Inner projections for two electrons on a 3-sphere

Two electrons on the surface of a 3-sphere in ℝ⁴ have H = −½(∇₁² + ∇₂²) + V, with V = 3/r along the chord r, for unit radius. For a radius of 3 bohr the energy is E/9 hartree. E is the lowest level of symmetry ¹D°, whose states are functions of r times (x₁y₂ − x₂y₁)(z₁ − z₂) + (x₁z₂ − x₂z₁)(y₁ − y₂).

Bounds are rounded outwards (lower ones down, upper ones up). Gaps come from the printed numbers.

Write the state as f(r) times the free state with orbital momenta 1 and 2. On f, H = 11/2 + K + V, and means ⟨…⟩ have the weight r⁶(4 − r²)^(3/2) on [0, 2]. Here Krᵏ = ¼k(k + 10) rᵏ − k(k + 5) rᵏ⁻², so Kr = −6/r + (11/4)r and Kr² = −14 + 6r². Its levels are 0, 6, 14, … ⟨Krᵏ⟩ = 0 and ⟨r⟩ = μ = (16384/3465)/π ≈ 1.505105 give ⟨r⁻¹⟩ = (11/24)μ, ⟨r²⟩ = 7/3, ⟨r³⟩ = (32/13)μ, ⟨r⁴⟩ = 6 and ⟨r⁵⟩ = (256/39)μ.

Schwarz's inequality gives V ≥ |g⟩⟨g|/⟨g²/V⟩ for any g. Choosing g = (K − ε)f makes this weaker repulsion solvable: it lifts as many of K's levels above ε as the quadratic form G = ⟨fg⟩ + ⟨g²/V⟩ has negative directions. Try f = 1 + (1/2)r, with Kf = −3/r + (11/8)r and 1/V = r/3:
⟨f²⟩ = ⟨1 + r + (1/4)r²⟩ = 1 + μ + 7/12 = 19/12 + μ
⟨f Kf⟩ = ⟨−3/r − 3/2 + (11/8)r + (11/16)r²⟩ = −(11/8)μ − 3/2 + (11/8)μ + 77/48 = 5/48
⟨rf²⟩ = ⟨r + r² + (1/4)r³⟩ = μ + 7/3 + (8/13)μ = 7/3 + (21/13)μ
⟨rf Kf⟩ = ⟨−3 − (3/2)r + (11/8)r² + (11/16)r³⟩ = −3 − (3/2)μ + 77/24 + (22/13)μ = 5/24 + (5/26)μ
⟨r(Kf)²⟩ = ⟨9/r − (33/4)r + (121/64)r³⟩ = (33/8)μ − (33/4)μ + (121/26)μ = (55/104)μ.
So G ≈ 0.36949 − 3.4203ε + 1.5882ε², negative from 0.114 to 2.039. Hence E − 11/2 ≥ 2.039. This f has the exact cusp, so (K + V)f = 3/2 + (11/8)r, with mean 2.04068 and variance 0.00278. Temple's bound with the free level 6 is 2.039.

At ε = 2.04, one level must be lifted:
f = 1 + 0.48r − 0.018r²
g = −2.88/r − 1.788 + 0.3408r − 0.07128r²
⟨fg⟩ ≈ ⟨−2.88/r − 3.1704 − 0.4656r + 0.124488r² − 0.0403488r³ + 0.00128304r⁴⟩ ≈ −5.70923
⟨g²/V⟩ ≈ ⟨2.7648/r + 3.43296 + 0.411312r − 0.269376r² + 0.123681r³ − 0.0161948r⁴ + 0.00169361r⁵⟩ ≈ 5.70854.
G ≈ −0.00069 < 0, so E − 11/2 ≥ 2.04. Bazley's projection on 1, 2, 4, 8 and 16 of K's eigenfunctions gives 1.993, 2.0349, 2.03987, 2.040231 and 2.04024706.

Building f from the first n of 1, r, r², …, with Rayleigh–Ritz in the same, encloses E − 11/2. Gaps are relative to V's shift of this level, about 2.04.
n | lower | upper | gap | time
2 | 2.040182 | 2.040263 | 0.0040% | 10 ms
3 | 2.04024689 | 2.04024763 | 3.6×10⁻⁵% | 10 ms
4 | 2.040247530 | 2.040247542 | 5.9×10⁻⁷% | 20 ms
So 7.540247530 ≤ E ≤ 7.540247542.